Moment hierarchy for the mixed-spin (3/2, 1) Heisenberg model on a partly bond-decorated hyperhoneycomb lattice, J = (0.4, −1)

Spins 3/2 (A sites) and 1 (B sites) sit on the infinite hyperhoneycomb lattice with an extra site on each bond of one kind. Its 3D cell has six sites (A1 to A4, B1, B2), and A2(0,1,0) is A2 shifted by (0,1,0) cells. Each cell's eight bonds form two symmetry classes:
class 1, J₁ = 0.4: A1–B1, A2–B2, A3–B1, A4–B2 (making three-site paths)
class 2, J₂ = −1: A1–A2, A1–A2(0,1,0), A3–A4(0,0,1), A3–A4(−1,0,1) (original bonds, making chains)
H = Σ J Sᵢ·Sⱼ counts each bond once, with ħ = 1. Bound the ground-state energy per site, e.

Bounds and proved ranges are rounded outwards (lower ends down, upper ends up), and a tiny safety margin can shift even round values. Gaps and percentages come from the printed numbers.

Let c₁, c₂ be the means of ⟨S·S⟩ over each class. Then e = (4/15)c₁ − (2/3)c₂. Squares give a first bound. Their four-spin terms cancel by S×S = iS, and an unbonded pair is given its extreme S·S.
Let S be B1's spin, and L₁ the sum over A1, A3. For U = −4S − L₁ + iS×L₁ and V = 4 + S·L₁,
  0 ≤ U†·U + V² = 48 + 21S·L₁ + 3L₁².
On average S·L₁ = 2c₁ and L₁² ≤ 12, so 42c₁ ≥ −84.
Multiplying by 0.006349 gives e ≥ −0.53332 + R, with the remainder R = 0.000009 c₁ − 0.66667 c₂ (rounded away from zero). Since c₁ ≥ −5/2 and c₂ ≤ 9/4, R ≥ −1.50003. So e ≥ −2.0334.

Any state bounds e from above. These repeat a unit along the given cell vectors, perhaps with commuting or disjoint gates on top, so that interval arithmetic can evaluate them on the infinite lattice.
optimized unit | repeated by | e ≤
six unentangled spins | (1,0,0) (0,1,0) (0,0,1) | −1.9 + 10⁻⁶
six spins with 8 commuting gates exp(−iθSᶻSᶻ), one a bond, in local axes | (1,0,0) (0,1,0) (0,0,1) | −1.9373
three 8-site clusters | (2,−1,0) (1,1,−1) (0,2,0) | −1.9238
three 8-site clusters joined by five 2-site gates | (2,−1,0) (1,1,−1) (0,2,0) | −1.9285

The matrix ⟨P†Q⟩ over any list of operators is positive semidefinite in every state. A ground state averaged over symmetries keeps its energy, so entries can be equated under translations and 16 point operations, and many vanish or coincide by spin symmetries and time reversal. Optimizing over the remaining entries, or moments, is a semidefinite program, whose dual certificate is verified in interval arithmetic. Lists are centred on A1 and B1, with 1 included, and reach is the sum of an operator's sites' distances from the centre, in bonds. For example, with A1, B1, A2 as sites 0 to 2, the matrix's real part, summed over components, includes
P \ Q | S₀ | S₁ | S₂ | iS₀×S₁ | iS₀×S₂
S₀ | 15/4 | c₁ | c₂ | −c₁ | −c₂
S₁ | c₁ | 2 | ⟨S₁·S₂⟩ | c₁ | 0
S₂ | c₂ | ⟨S₁·S₂⟩ | 15/4 | 0 | c₂
iS₀×S₁ | −c₁ | c₁ | 0 | 15/2 − c₁ − ⟨(S₀·S₁)²⟩ | (15/4)⟨S₁·S₂⟩ − Re⟨(S₀·S₁)(S₀·S₂)⟩
iS₀×S₂ | −c₂ | 0 | c₂ | (15/4)⟨S₁·S₂⟩ − Re⟨(S₀·S₁)(S₀·S₂)⟩ | 225/16 − c₂ − ⟨(S₀·S₂)²⟩

rung | operators added (how many at each centre) | moments | e ≥ | relative gap to −1.9373 | uncertified c₁, c₂ | seconds
1 | Sᵢ to reach 1 (4+3) | 5 | −3.2303 | 67% | −2.74, 3.75 | <0.1
2 | Sᵢ to reach 6 (95+83) | 228 | −3.2303 | 67% | −2.74, 3.75 | 0.1
3 | Sᵢ·Sⱼ on bonds to reach 7 (30+26) | 307 | −3.2303 | 67% | −2.74, 3.75 | 0.2
4 | Sᵢ×Sⱼ on bonds to reach 7 (30+26) | 455 | −1.9824 | 2.3% | −1.88, 2.22 | 0.6
5 | rank-2 SᵢSⱼ on bonds to reach 7 (30+26) | 455 | −1.9824 | 2.3% | −1.88, 2.22 | 0.6
6 | products of spins two steps apart to reach 4 (54+45) | 850 | −1.9608 | 1.2% | −1.81, 2.22 | 1
7 | three-spin products to reach 3 (32+20) | 1314 | −1.9571 | 1.0% | −1.79, 2.22 | 2
8 | Sᵢ to reach 7 (153+135); Sᵢ·Sⱼ on bonds to reach 9 (54+46); Sᵢ×Sⱼ on bonds to reach 11 (94+82); rank-2 SᵢSⱼ on bonds to reach 9 (54+46); products of spins two steps apart to reach 8 (195+165); three-spin products to reach 6 (72+60) | 4490 | −1.9562 | 0.98% | −1.79, 2.22 | 52
Rank 2 is the symmetric traceless part of the tensor product, and pairs two steps apart get all three products. Three-spin products live on connected triples, as Sᵢ(Sⱼ·Sₖ) and Sᵢ·(Sⱼ×Sₖ). The levels of a bond require c₁ ≥ −2.5, but rungs 1, 2 and 3 have −2.74, −2.74 and −2.74. Rung 4 has −1.88.

Starting from rung 7's −1.9571, each group of operators is either dropped or extended by one shell, and the extensions' gains were used to choose rung 8:
operators | e ≥ if dropped | next reach (how many) | moments | e ≥ if extended
Sᵢ | −1.9646 | 7 (153+135) | 1652 | −1.9570
Sᵢ·Sⱼ on bonds | −1.9588 | 9 (54+46) | 1450 | −1.9571
Sᵢ×Sⱼ on bonds | −1.9730 | 9 (54+46) | 1583 | −1.9569
rank-2 SᵢSⱼ on bonds | −1.9571 | 9 (54+46) | 1719 | −1.9571
products of spins two steps apart | −1.9596 | 6 (105+93) | 1693 | −1.9568
three-spin products | −1.9608 | 5 (40+28) | 1437 | −1.9570
Dropping Sᵢ×Sⱼ on bonds costs most, 0.0159 or 80% of that rung's gap.

Rung 8 raises the −2.0334 worked out above to −1.9562, with a separate certificate that isn't printed. So −1.9562 ≤ e ≤ −1.9373, which is 0.0373 to 0.0562 below the unentangled state's −1.9. Quantum Monte Carlo on 864 sites at temperature 1/20 gives an uncertified −1.9532 ± 0.0004, 16% of the way from the lower bound to the upper. Minimizing and maximizing a mean under rung 7 and e ≤ −1.9373 bounds it too.
symmetry-averaged mean | rung 8, uncertified | best trial state | proved range
c₁ | −1.791 | −1.736 | −1.898 to −1.644
c₂ | 2.218 | 2.212 | ≥ 2.146
S·S on A1–A3 (2 steps) | 2.231 | not run | ≥ 1.777
S·S on A1–B2 (2 steps) | −1.532 | not run | −1.635 to −1.384
S·S on A1–A4 (3 steps) | 2.186 | not run | 1.706 to 2.248
S·S on A1–B1(0,1,0) (3 steps) | −1.446 | not run | −1.634 to −1.163
S·S on A1–A3(1,0,0) (4 steps) | 2.172 | not run | not run

At other values of J₁, rung 7 and a state with commuting gates, its repeating unit and angles chosen afresh for each row, give these bounds, beside the rung's uncertified means:
J₁ | e ≥ | e ≤ | relative gap | c₁ | c₂ | S·S on A1–A3
−0.2 | −1.7001 | −1.6999 | 0.012% | 1.50 | 2.25 | 2.25
0 | −1.5001 | −1.4999 | 0.013% | −0.17 | 2.25 | −0.02
0.2 | −1.7222 | −1.7110 | 0.65% | −1.72 | 2.24 | 2.23
0.6 | −2.1992 | −2.1724 | 1.2% | −1.84 | 2.20 | 2.23
0.8 | −2.4462 | −2.4131 | 1.4% | −1.87 | 2.18 | 2.24
1.2 | −2.9496 | −2.9041 | 1.6% | −1.91 | 2.14 | 2.24